Bounds from concavity in the Hubbard model on a chain with four-rings and three sites per cell at n = 1

Spin-½ electrons move on an infinite one-dimensional lattice with sites A, B and C in each cell. Each cell's bonds, with the far end's cell offset in brackets, are of four types:
  α: A–C
  β: B–C
  γ: A–B(1), B–A(1)
  δ: B–B(1)
Coordination numbers are 3 for A, 5 for B, and 2 for C.

  H = −Σ_bonds t T_ij + Σ_sites (U/2) q_i²,

with T_ij = Σ_σ (c†_iσ c_jσ + h.c.) and q_i = n_i − 1. Here t = 1 and U = 6. There is n = 1 electron per site, and e is the ground-state energy per site. What do energy bounds at other values of U prove about w = ⟨∂H/∂U⟩ per site, in any ground state at U = 6?

Bounds on e and w are rounded outwards (lower ones down, upper ones up), and a tiny safety margin can shift even round values. Gaps come from the printed numbers.

Here w = (1/6)⟨q_i² on A⟩ + (1/6)⟨q_i² on B⟩ + (1/6)⟨q_i² on C⟩, averaged over equivalent terms. The ground state at U = 6 is a trial state at any other U, so e(U) ≤ e(6) + (U − 6)w. A lower bound at a larger U therefore limits w from below, and one at a smaller U from above.

Lower bounds come from Anderson's argument. In a symmetry-averaged state equivalent terms have equal means, so one cell of H has the same mean as any cluster operator h with the same total coefficient for each type of term. That mean is at least the lowest level of h over all particle numbers. The coefficients are optimized on the sites A0 B0 C0 B1, and then on B0 A1 B1 C1 A2 B2 C2 B3, there with T_ij and S_i·S_j allowed on further pairs (S_i the spin at i), in 4 s a point. Sites are named by position, so B1 is site B of cell 1. Upper bounds are from matrix-product states of bond dimension up to 56. The gap between the two is given relative to the energy that the upper bound gains over uncorrelated sites, filled at random so as to minimize just the on-site terms. These have energy 0.

At U = 6, with sites numbered from 1 as listed, the coefficients on four sites round to
  h = −T_13 − T_23 − 2 T_14 − T_24 + 3 q_1² − 0.28 q_2² + 3.28 q_4² + 3 q_3².
With 0, 1, 2, … electrons the lowest levels are about 9.00, 3.48, −0.73, −2.91, −3.165, −2.91, −0.73, 3.48, 9.00. The proved minimum gives e ≥ −3.1652/3 ≥ −1.056.

At U = 12, the coefficients on four sites round to
  h = −T_13 − T_23 − 2 T_14 − T_24 + 6 q_1² − 0.26 q_2² + 6.26 q_4² + 6 q_3².
The levels are about 18.00, 9.55, 2.85, −1.85, −2.028, −1.85, 2.85, 9.55, 18.00. The proved minimum gives e ≥ −2.0280/3 = −0.676.

The table's other lower bounds, including all those on 8 sites, come from separate certificates that are not shown. Unless stated otherwise, what follows uses the better lower bound in each row.
U | lower bound, 4 sites | lower bound, 8 sites | upper bound | gap
0 | −2.001 | −1.549 | – | –
1.5 | −1.667 | −1.217 | – | –
3 | −1.410 | −0.966 | −0.850 | 14%
4.5 | −1.211 | −0.787 | – | –
6 | −1.056 | −0.660 | −0.556 | 19%
9 | −0.830 | −0.489 | – | –
12 | −0.676 | −0.383 | −0.316 | 21%
18 | −0.487 | −0.264 | – | –
24 | −0.377 | −0.201 | – | –

The chords from U = 6 are:
  to 0: w ≤ (−0.556 + 1.549)/6 ≤ 0.166
  to 1.5: w ≤ (−0.556 + 1.217)/4.5 ≤ 0.147
  to 3: w ≤ (−0.556 + 0.966)/3 ≤ 0.137
  to 4.5: w ≤ (−0.556 + 0.787)/1.5 ≤ 0.154
  to 9: w ≥ (−0.489 + 0.556)/3 ≥ 0.022
  to 12: w ≥ (−0.383 + 0.556)/6 ≥ 0.028
  to 18: w ≥ (−0.264 + 0.556)/12 ≥ 0.024
  to 24: w ≥ (−0.201 + 0.556)/18 ≥ 0.019
So 0.028 ≤ w ≤ 0.137, from U = 12 and 3. The trial state has 0.067 (uncertified). With four sites the range is 0.009 to 0.241. The short chord to 9 is not the best, and over so small a step the gap 0.104 amounts to 0.035 in w.

At U = 3 the best chords go to 6 and 0: w ≥ (−0.660 + 0.850)/3 ≥ 0.063 and w ≤ (−0.850 + 1.549)/3 ≤ 0.233, against 0.139 in the trial state.
At U = 12 the best chords go to 24 and 6: w ≥ (−0.201 + 0.316)/12 ≥ 0.009 and w ≤ (−0.316 + 0.660)/6 ≤ 0.058, against 0.023 in the trial state.
Thus w falls by at least 0.005 from U = 3 to 12. Concavity also fills in the table: e(7.5) is at least the average of −0.660 and −0.489, so at least −0.575, and at most −0.556 + 1.5 × (0.137) ≤ −0.350.